Raising a lower bound with T1 and T2 operators, a few at a time: 6 electrons in 5 orbitals of the anion [C-]1=NC1

The anion C₂H₂N⁻ (SMILES [C-]1=NC1, with its heavy atoms numbered from the left). Bond lengths in Å: C1–N 1.31; N–C3 1.45. We keep 6 electrons in 5 atom-centred combinations of RHF/cc-pVDZ orbitals, and freeze the other 16. They are 1 = sp(N→C3), 2 = sp(C3→N), 3 = sp(C1), 4 = p(C1), 5 = p(N).

Let a_p and b_p remove an up and a down electron from orbital p, and E_pq = a_p†a_q + b_p†b_q. Then H = Σ h_pq E_pq + ½ Σ (pq|rs) (E_pq E_rs − δ_qr E_ps) is defined by these rounded integrals, with h_pq = h_qp and (pq|rs) = (qp|rs) = (rs|pq). Any others are set to zero. That can drop small repulsion integrals, apart from their mean field, which we add to h. With that and the rounding, this H is only a model of the active space. Energies are in millihartree.
h11 = −2503, h22 = −2016, h33 = −2084, h44 = −2060, h55 = −2235, h12 = −487, h13 = 80, h23 = 33, h45 = −118
(11|11) = 881, (11|22) = 498, (11|33) = 291, (11|44) = 356, (11|55) = 673, (22|22) = 757, (22|33) = 274, (22|44) = 328, (22|55) = 401, (33|33) = 620, (33|44) = 540, (33|55) = 286, (44|44) = 618, (44|55) = 351, (55|55) = 671
(12|12) = 15, (13|13) = 3, (14|14) = 2, (15|15) = 57, (23|23) = 4, (24|24) = 3, (25|25) = 8, (34|34) = 83, (35|35) = 2, (45|45) = 7
(11|12) = 5, (11|13) = −19, (11|23) = −21, (11|45) = −14, (22|12) = 19, (22|13) = −9, (22|23) = −36, (22|45) = 3, (33|12) = 4, (33|13) = 6, (33|23) = 9, (33|45) = −20, (44|12) = 8, (44|23) = 2, (44|45) = −12, (55|12) = −6, (55|13) = −11, (55|23) = −13, (55|45) = −11
(12|13) = −2, (12|23) = −2, (12|45) = 2, (13|23) = 2, (13|45) = −2, (14|24) = 2, (14|34) = 6, (15|24) = 3, (15|25) = 5, (15|34) = 4, (15|35) = −4, (24|25) = 2, (24|34) = 8, (25|34) = 3, (34|35) = −10

E₀ is the lowest energy of this finite-basis H for N↑ = 3 up and N↓ = 3 down electrons. Write u_p = a_p†a_p and d_p = b_p†b_p for the occupations. ⟨H⟩ is linear in the moments, the expectation values of normal-ordered products, which make up the reduced density matrices (RDMs). As H is real, we can take the state to be real, so that a product and its adjoint have the same moment. We also average every state over exchanging up and down, so that ⟨d1⟩ = ⟨u1⟩ and so on. Minimizing ⟨H⟩ over all values of the moments that meet a chosen set of necessary conditions is a semidefinite program, and gives a lower bound (the variational 2-RDM method, or bootstrap).

The N-representability conditions that we impose are:
- Sum rules: ⟨(N↑ − 3)X⟩ = ⟨(N↓ − 3)X⟩ = 0, where X is 1, a_p†a_q or b_p†b_q.
- The square O†O has ⟨O†O⟩ ≥ 0 for every real combination O of the operators in a chosen basis, so that their moment matrix ⟨A†B⟩ is positive semidefinite. It has a block for each way of changing N↑ and N↓, up to exchanging them: a†a (with b†b and 1), a†b, aa, ba, a†a†, a†b†, a and a†. Complete blocks give the P (pair), Q (hole pair) and G (particle–hole) conditions.

For a cubic operator O, the three-body terms cancel in the anticommutator {O†, O} = O†O + OO†, which we take as its square. So ⟨{O†, O}⟩ ≥ 0 is one more condition on the same moments (Erdahl). Cubic operators in the basis get blocks of their own, with entries ⟨{A†, B}⟩. The blocks are a†aa (with b†ba) and b†aa, which if complete give the T2 condition, and aaa and baa, which give T1. As in the T2′ condition, block a†aa can also take linear operators L′ and L″, through ⟨(O + L′)†(O + L′) + (O + L″)(O + L″)†⟩ ≥ 0. We still write this as ⟨{O†, O}⟩, counting L′ and L″ among O's terms and marking them, as in a1′ and a1″.

This H is small enough to diagonalize, so we do that first. To make a trial state, we take the main kets of the exact lowest state, and optimize and round their amplitudes. This trial state, which we don't normalize, gives an upper bound. In its kets, pq creates the singlet pair a_p†b_q† + a_q†b_p†, and pp creates a_p†b_p†.
ψ = 500|12 33 55⟩ + 459|12 33 45⟩ + 434|22 33 55⟩ + 430|11 33 45⟩ + 417|11 33 55⟩ + 335|22 33 45⟩ + 217|11 33 44⟩ + 194|12 33 44⟩ + 123|22 33 44⟩ − 59|12 44 55⟩ − 53|22 44 55⟩ − 47|11 44 55⟩ − 46|13 22 45⟩ + 44|11 23 45⟩ − 39|13 22 55⟩ + 33|11 23 55⟩ + 25|11 23 44⟩ − 21|13 22 44⟩ + 19|15 24 33⟩ − 16|11 22 33⟩ − 8|33 44 55⟩ + 5|11 25 34⟩ − 5|15 22 34⟩ + 4|11 22 44⟩ + 3|11 22 45⟩
Its energy is U ≈ −8150.460, and its correlation energy, counted from the determinant of its most occupied natural orbitals, is 45. The orbitals hold 1.07, 0.94, 1.98, 0.71 and 1.30 electrons. By the gap we mean U minus the lower bound, and by a gain or loss a rise or fall of the lower bound. We also use E₀ to judge our progress and decide when to stop.

We start with every linear and quadratic operator in the basis. The bound is then −8151.984.

At each step we look for single operators or small groups that would rule out the current minimizer, and shortlist them, mainly by cheap estimates that use ψ. We try each candidate by solving again, and keep the one that raises the bound most per operator. Those that we show or work through are picked afterwards: the winner, and a sample that favours large gains and violations. Choices are made before rounding, and ties or very near ties are broken arbitrarily. Gains, losses and computed bounds follow from the rounded gaps, so a very small gain or loss shows as zero. Moments, matrix entries, weights and other diagnostics are each rounded from unrounded values, so they can disagree in the last digits, or show as zero when small. Numbers are computed in floating point unless they are called proved. Proved bounds are rounded outwards, and the windows between them come from the printed numbers, as do percentages. By the minimizer we mean the optimal moments, taken near their analytic centre if they aren't unique.

The dual solution is a certificate: it writes ⟨H⟩ as the bound plus nonnegative terms, such as weighted squares. A term's slack is its value in ψ, so the slacks add up to the gap and show where the bound, or ψ, falls short. In a tight certificate, an operator's square can therefore have a large weight only if the operator nearly annihilates ψ. A certificate's split into squares isn't unique, so squares that we quote in different places can come from different splits.

Step 1. The gap is 1.524. We try 24 candidates, and show 7.
Terms with most slack, taking at most one from each block: the square of a4†a2 + b4†b2 + 0.91 a5†a1 + 0.91 b5†b1 + … with weight 25 has 0.46; the square of a1†a2† + 0.87 a4†a5† − 0.19 a2†a3† − 0.11 a1†a3† with weight 166 has 0.11.
The off-diagonal moments that lower the minimizer's energy most, relative to ψ, are ⟨a1†b5†b1a5⟩ = −0.0104 (−0.0070 in ψ; coefficient 114 in ⟨H⟩, counting every term with this moment), ⟨a1†b1†b5a5⟩ = −0.0067 (−0.0036 in ψ; coefficient 114 in ⟨H⟩) and ⟨a1†a3⟩ = −0.0446 (−0.0441 in ψ; coefficient 320 in ⟨H⟩).
Gains from some candidates: b4†b2a5, b5†b2a4, b5†b1a5 and b5†b2a5 → 0.064; b1†a5a2, b2†a5a1, b4†a2a1 and b4†a3a1 → 0.169; b2†a5a1, b4†a2a1 and b4†a3a1 → 0.106; b4†a2a1 and b4†a3a2 → 0.020; b4†a4a1, b4†a5a2, b4†a4a3 and b5†a4a1 → 0.044; b4†a5a1, b4†a5a2, b5†a4a1 and b5†a5a2 → 0.149; b3a5a3, b4a5a4 and b5a5a4 → 0.064.
A larger group can help where its members can't. So when progress is slow, we may also add many of a block's operators at once, and repeatedly drop those that the certificate needs least. Of the groups along the way that are small enough for one step (never over 14) and keep over 15% of the gain that the pruning starts with, we take the one that gains most per operator. Blocks that are hardly violated or lack fewer than four operators are left out. A dash means that the operators added gain too little to be worth pruning, or that pruning left no such group. In block a†aa the pruning starts from only 64 of the missing operators.
block | lowest eigenvalue if complete | missing operators | gain from all | group left by pruning | its gain | per operator
a†aa | −0.0043 | 185 | 1.468 | u4a2, a5†a4a1, d1a1, d2a2, b4†b5a1, b4†b5a2, b4†b2a5, b5†b1a5, b5†b2a5, a1′, a1″, a2″ | 0.119 | 0.010
b†aa | −0.0020 | 50 | 1.332 | b1†a5a1, b4†a2a1, b4†a3a1, b4†a5a4 | 0.349 | 0.087
baa | −0.0020 | 50 | 1.124 | b5a2a1, b5a3a1, b1a4a2, b2a4a2, b1a5a2, b3a5a3, b4a5a4, b5a5a4 | 0.585 | 0.073
We keep b1†a5a1, b4†a2a1, b4†a3a1 and b4†a5a4.

If a square averages to −v at the minimizer, forcing it up to zero should raise the bound by about kv²/2, where k is its stiffness. A new operator often gains more than that, since it allows other squares too. One extra solve gives the stiffness of every square: 1/k = gᵀ(∇²Φ)⁻¹g, where g is the gradient of that average with respect to the independent moments, and Φ = −μ Σ log det is the interior-point solver's barrier, summed over the blocks and scalar inequalities, at the central path's point with μ = gap/200.

Step 2. The gap is 1.175. We try 28 candidates, and show 8.
(a) The minimizer has ⟨u1d4⟩ = 0.2048 (0.2025 in ψ). For A = b4†a2a1, B = b4†a3a1, C = b1†a5a1 and D = b1†a4a2,
⟨{A†, A}⟩ = ⟨u4⟩ + ⟨u1u2⟩ − ⟨u1d4⟩ − ⟨u2d4⟩ = 0.00253
⟨{A†, B}⟩ = ⟨u1a2†a3⟩ − ⟨d4a2†a3⟩ = 0.02845, ⟨{B†, B}⟩ = ⟨u4⟩ + ⟨u1u3⟩ − ⟨u1d4⟩ − ⟨u3d4⟩ = 0.331
⟨{A†, C}⟩ = −⟨a1†b2†b5a4⟩ = −0.0047, ⟨{B†, C}⟩ = −⟨a1†b3†b5a4⟩ = 0.002, ⟨{C†, C}⟩ = ⟨u1⟩ + ⟨u1u5⟩ − ⟨u1d1⟩ − ⟨u1d5⟩ = 0.299
⟨{A†, D}⟩ = ⟨a1†b1†b4a4⟩ = 0.0001, ⟨{B†, D}⟩ = 0, ⟨{C†, D}⟩ = ⟨a1†a5†a4a2⟩ = 0.206, ⟨{D†, D}⟩ = ⟨u1⟩ − ⟨u1d2⟩ − ⟨u1d4⟩ + ⟨u2u4⟩ = 0.201
So O = A − 0.09B + 0.06C − 0.06D has ⟨{O†, O}⟩ = −0.00019, against 0.00019 in ψ.
Adding b1†a4a2 would give the enlarged matrix the lowest eigenvalue −0.00023, whose eigenvector's square has stiffness 1500000, which suggests a gain of 0.040. It gains 0.084.
(b) The minimizer has ⟨a1†b4†b2a4⟩ = −0.0021 (−0.0009 in ψ; coefficient 8 in ⟨H⟩). For A = b4†a5a4, B = b2†a5a1 and C = b1†a5a2,
⟨{A†, A}⟩ = ⟨u4⟩ + ⟨u4u5⟩ − ⟨u4d4⟩ − ⟨u4d5⟩ = 0.00049
⟨{A†, B}⟩ = −⟨a1†b4†b2a4⟩ = 0.0021, ⟨{B†, B}⟩ = ⟨u2⟩ + ⟨u1u5⟩ − ⟨u1d2⟩ − ⟨u2d5⟩ = 0.200
⟨{A†, C}⟩ = −⟨a1†b4†b2a4⟩ = 0.0021, ⟨{B†, C}⟩ = −⟨a1†b1†b2a2⟩ = −0.2032, ⟨{C†, C}⟩ = ⟨u1⟩ − ⟨u1d2⟩ − ⟨u1d5⟩ + ⟨u2u5⟩ = 0.222
So O = A − 0.26B − 0.25C has ⟨{O†, O}⟩ = −0.00067, against 0.00040 in ψ.
Adding b1†a5a2 and b2†a5a1 would give eigenvalue −0.00085 and stiffness 180000, so we expect 0.065. They gain 0.120, and separately they gain 0.030 and 0.026.
Gains from other candidates: b1†a4a2 and b5†a5a4 → 0.142; b1†a5a2 → 0.030; b3†a5a1 → 0.031; b3†a5a3 → 0.045; b5†a2a1 → 0.074; b5†a3a2 → 0.016.
We keep b1†a4a2, which takes two electrons from sp(C3→N) and p(C1) and puts one into sp(N→C3). The new certificate has b1†a4a2 in the square of b4†a2a1 + 0.67 b4†a5a4 − 0.09 b4†a3a1 − 0.03 b1†a4a2 + …, with weight 673.

Step 3. The gap is 1.091. We try 28 candidates, and show 11.
Slack in each block or other part of the certificate, leaving out any that rounds to zero: a†a 0.56, a†b 0.12, ba 0.03, a†a† 0.03, a†b† 0.16, b†aa 0.19.
Terms with most slack: the square of b4†a2a1 + 0.68 b4†a5a4 − 0.09 b4†a3a1 + 0.06 b1†a5a1 + … with weight 667 has 0.19; the square of a5†a1 + b5†b1 + 0.76 a4†a2 + 0.76 b4†b2 + … with weight 16 has 0.18; the square of a1†b2† − a2†b1† + 0.08 a4†b5† − 0.08 a5†b4† + … with weight 131 has 0.05.
(a) The minimizer has ⟨a1†b4†b1a4⟩ = 0.012 (0.007 in ψ; coefficient 4 in ⟨H⟩). For A = b4†a5a4, B = b1†a5a1, C = b1†a4a2 and D = b1†a4a1,
⟨{A†, A}⟩ = ⟨u4⟩ + ⟨u4u5⟩ − ⟨u4d4⟩ − ⟨u4d5⟩ = 0.00051
⟨{A†, B}⟩ = −⟨a1†b4†b1a4⟩ = −0.01201, ⟨{B†, B}⟩ = ⟨u1⟩ + ⟨u1u5⟩ − ⟨u1d1⟩ − ⟨u1d5⟩ = 0.299
⟨{A†, C}⟩ = ⟨a1†b5†b2a4⟩ = −0.00705, ⟨{B†, C}⟩ = ⟨a1†a5†a4a2⟩ = 0.2062, ⟨{C†, C}⟩ = ⟨u1⟩ − ⟨u1d2⟩ − ⟨u1d4⟩ + ⟨u2u4⟩ = 0.201
⟨{A†, D}⟩ = ⟨a1†b4†b1a5⟩ = 0.0040, ⟨{B†, D}⟩ = ⟨u1a4†a5⟩ − ⟨d1a4†a5⟩ = −0.003, ⟨{C†, D}⟩ = −⟨d1a1†a2⟩ + ⟨u4a1†a2⟩ = −0.093, ⟨{D†, D}⟩ = ⟨u1⟩ + ⟨u1u4⟩ − ⟨u1d1⟩ − ⟨u1d4⟩ = 0.278
So O = A + 0.1B − 0.1C − 0.04D has ⟨{O†, O}⟩ = −0.00020, against 0.00011 in ψ.
Adding b1†a4a1 would give eigenvalue −0.00028 and stiffness 2600000, so we expect 0.10. It gains 0.111.
(b) The minimizer has ⟨a1†b4†b1a4⟩ = 0.012 (0.007 in ψ; coefficient 4 in ⟨H⟩). For A = b4†a5a4, B = b5†a5a4 and C = b1†a5a1,
⟨{A†, A}⟩ = ⟨u4⟩ + ⟨u4u5⟩ − ⟨u4d4⟩ − ⟨u4d5⟩ = 0.00051
⟨{A†, B}⟩ = ⟨a4†a5⟩ − ⟨d4a4†a5⟩ − ⟨d5a4†a5⟩ = −0.00017, ⟨{B†, B}⟩ = ⟨u5⟩ + ⟨u4u5⟩ − ⟨u4d5⟩ − ⟨u5d5⟩ = 0.00045
⟨{A†, C}⟩ = −⟨a1†b4†b1a4⟩ = −0.0120, ⟨{B†, C}⟩ = −⟨a1†b4†b1a5⟩ = −0.0040, ⟨{C†, C}⟩ = ⟨u1⟩ + ⟨u1u5⟩ − ⟨u1d1⟩ − ⟨u1d5⟩ = 0.30
So O = A + 0.6B + 0.05C has ⟨{O†, O}⟩ = −0.00022, against 0.00032 in ψ.
Adding b5†a5a4 would give eigenvalue −0.00039 and stiffness 300000, so we expect 0.023. It gains 0.058.
Gains from other candidates: b1†a5a2 → 0.093; b1†a5a2, b2†a5a1 and b2†a5a2 → 0.145; b2†a4a1 and b2†a4a2 → 0.170; b2†a4a2 → 0.108; b2†a5a2 → 0.007; b3†a4a1 → 0.024; b3†a4a2 → 0.022; b3†a5a3 → 0.042; b5†a2a1 → 0.060.
We keep b1†a4a1, which takes two electrons from sp(N→C3) and p(C1) and puts one into sp(N→C3). The new certificate has b1†a4a1 in the square of b4†a5a4 + 0.74 b4†a2a1 + 0.1 b1†a5a1 − 0.03 b1†a4a1 + …, with weight 445.

Step 4. The gap is 0.980. We try 27 candidates, and show 7.
The minimizer has ⟨a1†b4†b1a4⟩ = 0.0102 (0.0073 in ψ; coefficient 4 in ⟨H⟩) and ⟨a1†b5†b2a4⟩ = −0.0062 (−0.0042 in ψ; coefficient 0 in ⟨H⟩). For A = b4†a5a4, B = b2†a4a1, C = b1†a4a2 and D = b1†a5a1,
⟨{A†, A}⟩ = ⟨u4⟩ + ⟨u4u5⟩ − ⟨u4d4⟩ − ⟨u4d5⟩ = 0.00051
⟨{A†, B}⟩ = ⟨a1†b4†b2a5⟩ = 0.00655, ⟨{B†, B}⟩ = ⟨u2⟩ + ⟨u1u4⟩ − ⟨u1d2⟩ − ⟨u2d4⟩ = 0.2216
⟨{A†, C}⟩ = ⟨a1†b5†b2a4⟩ = −0.00620, ⟨{B†, C}⟩ = −⟨a1†b1†b2a2⟩ = −0.2032, ⟨{C†, C}⟩ = ⟨u1⟩ − ⟨u1d2⟩ − ⟨u1d4⟩ + ⟨u2u4⟩ = 0.2008
⟨{A†, D}⟩ = −⟨a1†b4†b1a4⟩ = −0.01017, ⟨{B†, D}⟩ = −⟨a1†b4†b5a2⟩ = −0.2417, ⟨{C†, D}⟩ = ⟨a1†a5†a4a2⟩ = 0.2058, ⟨{D†, D}⟩ = ⟨u1⟩ + ⟨u1u5⟩ − ⟨u1d1⟩ − ⟨u1d5⟩ = 0.2983
So O = A + 0.33B + 0.2C + 0.17D has ⟨{O†, O}⟩ = −0.00027, against 0.00046 in ψ.
Adding b2†a4a1 would give eigenvalue −0.00072 and stiffness 130000, so we expect 0.034. It gains 0.067.
Gains from other candidates: b2†a4a1, b2†a4a3 and b3†a4a1 → 0.086; b2†a5a1 → 0.050; b2†a5a2 → 0.008; b3†a4a2 → 0.021; b3†a5a2 → 0.046; b3†a5a3 → 0.046.
We keep b2†a4a1, which takes two electrons from sp(N→C3) and p(C1) and puts one into sp(C3→N). The new certificate has b2†a4a1 in the square of b4†a5a4 + 0.77 b4†a2a1 + 0.13 b1†a5a1 + 0.06 b2†a4a1 + …, with weight 470.

Step 5. The gap is 0.913. We try 26 candidates, and show 6.
add | lowest eigenvector of the enlarged matrix | eigenvalue −v | eigenvector's square in ψ | k | kv²/2 | gain
b1†a5a2, b2†a5a1, b2†a5a2 | 0.5 b4†a5a4 − 0.5 b1†a5a2 + 0.4 b4†a2a1 − 0.4 b2†a5a1 + … | −0.0013 | 0.00013 | 91000 | 0.077 | 0.091
b1†a5a2, b2†a5a1, b5†a2a1 | 0.5 b5†a2a1 − 0.5 b4†a2a1 − 0.5 b4†a5a4 + 0.4 b1†a5a2 + … | −0.0012 | 0.00050 | 70000 | 0.050 | 0.083
b1†a5a3 | b4†a5a4 + 0.1 b2†a4a1 − 0.1 b4†a2a1 − 0.016 b1†a5a3 + … | −0.000058 | 0.00013 | 3600000 | 0.006 | 0.014
b2†a5a1 | 0.9 b4†a2a1 + 0.5 b4†a5a4 − 0.1 b1†a4a2 − 0.1 b2†a5a1 + … | −0.00021 | 0.00020 | 820000 | 0.018 | 0.045
b3†a5a3 | b4†a5a4 − 0.2 b3†a5a3 + 0.2 b4†a2a1 + 0.09 b1†a5a1 + … | −0.00012 | 0.00013 | 2700000 | 0.019 | 0.034
b4†a3a2 | b4†a5a4 + 0.2 b4†a2a1 − 0.09 b1†a4a2 − 0.08 b4†a3a2 + … | −0.000076 | 0.00012 | 2400000 | 0.007 | 0.014
We keep b2†a5a1, which takes two electrons from sp(N→C3) and p(N) and puts one into sp(C3→N). The new certificate has b2†a5a1 in the square of b4†a2a1 + 0.65 b4†a5a4 + 0.09 b1†a5a1 − 0.03 b2†a5a1 + …, with weight 747, and its cross terms with b2†a5a1 supply 3.4 of the coefficient 20 of ⟨d1a1†a2⟩ in ⟨H⟩.

Step 6. The gap is 0.868. We try 25 candidates, and show 6.
Gains from some candidates: b1†a5a2 and b2†a5a2 → 0.046; b1†a5a2 and b5†a5a4 → 0.061; b2†a4a2 and b5†a5a4 → 0.072; b3†a5a3 → 0.029; b4†a3a2 → 0.010; b5†a5a4 → 0.027.
We again add many operators at once and prune them. In block a†aa the pruning starts from only 64 of the missing operators.
block | lowest eigenvalue if complete | missing operators | gain from all | group left by pruning | its gain | per operator
a†aa | −0.0036 | 185 | 0.812 | – | – | –
b†aa | −0.0020 | 42 | 0.676 | b1†a2a1, b1†a5a2, b2†a3a1, b2†a4a2, b2†a5a2, b4†a5a1, b4†a4a2, b4†a5a2, b5†a2a1, b5†a3a1, b5†a4a1, b5†a4a2, b5†a5a2, b5†a4a3 | 0.517 | 0.037
baa | −0.0020 | 50 | 0.469 | b2a2a1, b5a2a1, b1a3a1, b5a3a1, b1a4a1, b4a4a1, b5a5a1, b3a3a2, b1a4a2, b5a4a2, b1a5a2, b4a5a2, b5a5a2 | 0.101 | 0.0078
We keep b1†a2a1, b1†a5a2, b2†a3a1, b2†a4a2, b2†a5a2, b4†a5a1, b4†a4a2, b4†a5a2, b5†a2a1, b5†a3a1, b5†a4a1, b5†a4a2, b5†a5a2 and b5†a4a3.

Step 7. The gap is 0.351. We try 29 candidates, and show 7.
Terms with most slack: the square of u1 + d1 − 0.66 a1†a2 − 0.91 + … with weight 232 has 0.11; the square of b5†a4a1 − 0.83 b4†a5a2 + 0.48 b4†a5a1 − 0.42 b5†a5a2 + … with weight 196 has 0.029.
add | eigenvector | −v | in ψ | k | kv²/2 | gain
b1†a5a3 | 0.5 b4†a5a4 − 0.5 b2†a5a2 − 0.4 b4†a2a1 − 0.06 b1†a5a3 + … | −0.00010 | 0.000077 | 1000000 | 0.005 | 0.020
b2†a5a3 | 0.5 b2†a5a2 − 0.5 b4†a5a4 + 0.4 b1†a5a1 − 0.06 b2†a5a3 + … | −0.00012 | 0.000065 | 870000 | 0.006 | 0.022
b3†a2a1 | 0.6 b3†a2a1 + 0.5 b1†a2a1 + 0.4 b5†a5a2 − 0.3 b5†a4a1 + … | −0.00020 | 0.000044 | 270000 | 0.005 | 0.014
b3†a3a2 | 0.5 b1†a2a1 − 0.5 b3†a3a2 − 0.4 b4†a5a2 + 0.4 b5†a4a1 + … | −0.000041 | 0.000027 | 970000 | 0.001 | 0.004
b3†a5a2 | 0.6 b4†a2a1 + 0.5 b4†a5a4 − 0.4 b2†a5a2 + 0.05 b3†a5a2 + … | −0.000048 | 0.000047 | 5300000 | 0.006 | 0.016
b3†a4a3 | 0.6 b3†a4a3 + 0.4 b2†a4a2 + 0.4 b1†a4a1 − 0.3 b2†a4a1 + … | −0.00016 | 0.000022 | 180000 | 0.002 | 0.009
b5†a3a2 | 0.7 b4†a5a4 + 0.5 b5†a2a1 + 0.4 b4†a2a1 − 0.04 b5†a3a2 + … | −0.000016 | 0.000020 | 17000000 | 0.002 | 0.004
We keep b2†a5a3, which takes two electrons from sp(C1) and p(N) and puts one into sp(C3→N).

Step 8. The gap is 0.329. We try 30 candidates, and show 6.
add | eigenvector | −v | in ψ | k | kv²/2 | gain
b2†a3a2 | 0.7 b1†a2a1 − 0.4 b4†a5a2 + 0.4 b5†a4a1 + 0.06 b2†a3a2 + … | −0.000031 | 0.000061 | 4100000 | 0.002 | 0.004
b3†a2a1 | 0.6 b3†a2a1 + 0.5 b5†a5a2 + 0.5 b1†a2a1 + 0.3 b4†a4a2 + … | −0.00020 | 0.000054 | 270000 | 0.005 | 0.014
b3†a4a1, b3†a5a1 | 0.5 b4†a5a4 − 0.4 b2†a5a2 + 0.3 b2†a4a1 − 0.3 b2†a4a2 + … | −0.00017 | 0.000057 | 910000 | 0.013 | 0.030
b3†a5a1 | 0.6 b2†a5a2 + 0.5 b1†a5a1 − 0.5 b4†a5a4 + 0.05 b3†a5a1 + … | −0.000062 | 0.000044 | 5500000 | 0.011 | 0.016
b4†a4a3, b5†a5a1 | 0.5 b4†a5a2 + 0.5 b5†a5a2 − 0.4 b5†a4a3 + 0.3 b5†a5a1 + … | −0.00016 | 0.000049 | 660000 | 0.008 | 0.014
b5†a5a4 | 0.8 b5†a5a4 + 0.3 b2†a5a2 + 0.3 b1†a5a1 + 0.2 b4†a5a4 + … | −0.00012 | 0.000015 | 940000 | 0.007 | 0.015
We keep b3†a5a1, which takes two electrons from sp(N→C3) and p(N) and puts one into sp(C1).

Step 9. The gap is 0.313. We try 28 candidates, and show 8.
Slack by part: a†a 0.145, a†b 0.024, ba 0.003, a†a† 0.008, a†b† 0.047, b†aa 0.086.
add | eigenvector | −v | in ψ | k | kv²/2 | gain
b1†a3a2 | 0.6 b5†a4a1 − 0.5 b4†a5a2 + 0.3 b4†a4a2 − 0.05 b1†a3a2 + … | −0.000014 | 0.000066 | 5500000 | 0.001 | 0.002
b1†a4a3 | 0.7 b4†a5a4 − 0.4 b2†a5a2 − 0.4 b1†a5a1 + 0.04 b1†a4a3 + … | −0.000033 | 0.000019 | 19000000 | 0.010 | 0.011
b2†a3a2 | 0.7 b1†a2a1 − 0.4 b4†a5a2 + 0.4 b5†a4a1 + 0.06 b2†a3a2 + … | −0.000030 | 0.000058 | 3900000 | 0.002 | 0.003
b2†a4a3 | 0.7 b4†a5a4 − 0.5 b2†a5a2 − 0.4 b1†a5a1 − 0.05 b2†a4a3 + … | −0.000038 | 0.000023 | 15000000 | 0.011 | 0.013
b3†a2a1 | 0.6 b3†a2a1 + 0.5 b1†a2a1 + 0.4 b5†a5a2 − 0.4 b5†a4a1 + … | −0.00017 | 0.000040 | 410000 | 0.006 | 0.011
b3†a4a1 | 0.6 b4†a5a4 − 0.3 b2†a4a2 − 0.3 b2†a5a2 − 0.1 b3†a4a1 + … | −0.00011 | 0.000040 | 1100000 | 0.007 | 0.014
b3†a5a4 | 0.9 b1†a2a1 + 0.2 b3†a5a4 − 0.2 b4†a4a2 − 0.2 b5†a4a1 + … | −0.000014 | 0.000025 | 7500000 | 0.001 | 0.001
b5†a5a4 | 0.9 b5†a5a4 − 0.2 b2†a4a1 − 0.2 b1†a4a2 + 0.1 b4†a5a4 + … | −0.00015 | 0.000014 | 660000 | 0.007 | 0.012
We keep b3†a4a1, which takes two electrons from sp(N→C3) and p(C1) and puts one into sp(C1).

Step 10. The gap is 0.299. We try 28 candidates, and show 7.
Gains from some candidates: b2†a2a1 → 0.001; b2†a4a3 → 0.005; b3†a2a1 → 0.011; b3†a3a1 → 0.004; b3†a5a3 → 0.004; b5†a5a1 → 0.005; b5†a5a4 → 0.011.
We again add many operators at once and prune them. In block a†aa the pruning starts from only 64 of the missing operators.
block | lowest eigenvalue if complete | missing operators | gain from all | group left by pruning | its gain | per operator
a†aa | −0.00092 | 185 | 0.243 | – | – | –
b†aa | −0.00037 | 25 | 0.107 | b3†a2a1, b5†a5a4 | 0.023 | 0.012
baa | −0.00032 | 50 | 0.055 | – | – | –
We keep b3†a2a1 and b5†a5a4.

Step 11. The gap is 0.276. We try 24 candidates, and show 8.
add | eigenvector | −v | in ψ | k | kv²/2 | gain
b1†a3a1 | 0.9 b1†a2a1 − 0.2 b4†a5a2 + 0.2 b4†a5a1 − 0.06 b1†a3a1 + … | −0.000019 | 0.000031 | 8900000 | 0.002 | 0.002
b2†a4a3 | 0.7 b4†a5a4 − 0.3 b2†a4a1 − 0.3 b1†a4a2 − 0.07 b2†a4a3 + … | −0.000049 | 0.000019 | 2600000 | 0.003 | 0.007
b3†a5a2 | 0.7 b5†a5a4 − 0.4 b2†a5a2 − 0.4 b1†a5a1 + 0.09 b3†a5a2 + … | −0.000039 | 0.000018 | 4800000 | 0.004 | 0.006
b3†a5a4, b4†a4a1 | 0.5 b3†a2a1 − 0.4 b3†a5a4 + 0.4 b5†a4a1 + 0.3 b4†a5a2 + … | −0.00031 | 0.000048 | 110000 | 0.005 | 0.016
b4†a4a1 | 0.6 b3†a2a1 + 0.4 b5†a4a1 − 0.3 b4†a4a1 + 0.3 b1†a2a1 + … | −0.00017 | 0.00014 | 120000 | 0.002 | 0.012
b4†a4a3 | 0.6 b5†a4a1 − 0.5 b4†a5a2 − 0.5 b5†a5a2 + 0.1 b4†a4a3 + … | −0.000057 | 0.000076 | 1000000 | 0.002 | 0.006
b4†a5a3 | 0.6 b5†a4a1 − 0.5 b4†a5a2 − 0.4 b5†a5a2 + 0.04 b4†a5a3 + … | −0.000020 | 0.000046 | 9500000 | 0.002 | 0.004
b5†a3a2 | 0.7 b4†a2a1 + 0.4 b2†a5a2 + 0.4 b1†a5a1 + 0.06 b5†a3a2 + … | −0.000010 | 0.000016 | 14000000 | 0.001 | 0.002
We keep b4†a4a1, which takes two electrons from sp(N→C3) and p(C1) and puts one into p(C1).

Step 12. The gap is 0.264. We try 27 candidates, and show 5.
Gains from some candidates: b1†a3a1 → 0.005; b3†a4a2 and b3†a5a2 → 0.010; b3†a5a2 → 0.002; b3†a4a3 → 0.003; b3†a5a4 → 0.004.
We again add many operators at once and prune them. In block a†aa the pruning starts from only 64 of the missing operators.
block | lowest eigenvalue if complete | missing operators | gain from all | group left by pruning | its gain | per operator
a†aa | −0.0010 | 185 | 0.208 | – | – | –
b†aa | −0.00029 | 22 | 0.072 | b1†a3a2, b2†a2a1, b4†a4a3, b4†a5a3, b5†a5a3 | 0.037 | 0.0074
baa | −0.00030 | 50 | 0.041 | – | – | –
We keep b1†a3a2, b2†a2a1, b4†a4a3, b4†a5a3 and b5†a5a3.

With 33 operators added, the bound is −8150.687 and the gap is 0.227. We stop here to keep the program small.

To judge what completing one block would gain, we can add up kv²/2 over the negative eigenvectors that it would have at the last minimizer:
block | lowest eigenvalue | Σ kv²/2 | gain
a†aa | −0.00085 | 0.17 | 0.171
b†aa | −0.00019 | 0.018 | 0.035
aaa | 0 | 0 | 0.000
baa | −0.00021 | 0.013 | 0.030
Completing every cubic block would leave a gap of 0.056.

The sum-of-squares certificate for the conditions that we chose, rounded to rational numbers and verified in exact arithmetic, proves E₀ ≥ −8150.688. These are some of its main squares:
weight | operator | slack
326 | b5†a2a1 + 0.49 b4†a5a4 + 0.24 b2†a4a1 + 0.21 b1†a5a1 + … | 0.008
224 | b5†a4a3 + 0.49 b4†a4a3 − 0.36 b4†a5a3 − 0.35 b5†a5a3 + … | 0.007
191 | b5†a4a1 + 0.79 b4†a4a2 + 0.55 b4†a5a1 − 0.48 b4†a5a2 + … | 0.005
101 | b2†a5a2 − 0.81 b2†a4a1 + 0.73 b1†a5a1 + 0.7 b5†a5a4 + … | 0.007
64 | b4†a5a2 − 0.94 b2†a2a1 + 0.6 b5†a5a2 + 0.55 b5†a4a2 + … | 0.002
28 | b1†a4a1 + 0.9 b2†a4a1 + 0.76 b2†a4a2 + 0.67 b1†a4a2 + … | 0.003
To see why b5†a4a3 and b4†a4a3 go together, note that b5†a4a3|12 33 44⟩ = −b4†a4a3|12 33 45⟩. These kets have amplitudes 194 and 459 in ψ, so they cancel in b5†a4a3 + 0.42 b4†a4a3. Its square averages to 0.0034 in ψ, against 0.058 for b5†a4a3 alone.
Note that b2†a5a2|12 33 55⟩ = −b1†a5a1|12 33 55⟩. So this ket of ψ is annihilated by b2†a5a2 + b1†a5a1. Its square averages to 0.0051 in ψ, against 0.28 for b2†a5a2 alone.
Note that (b1†a4a1)†|12 33 55⟩ = −(b2†a4a2)†|12 33 55⟩. So this ket of ψ is annihilated by the adjoint of b1†a4a1 + b2†a4a2. Its square averages to 0.0044 in ψ, against 0.28 for b1†a4a1 alone.

With the trial state, we have proved −8150.688 ≤ E₀ ≤ −8150.460, a window of 0.228, or 0.51% of ψ's correlation energy. Our earlier diagonalization gave E₀ ≈ −8150.485, so the lower bound is off by 0.203 and the upper by 0.025.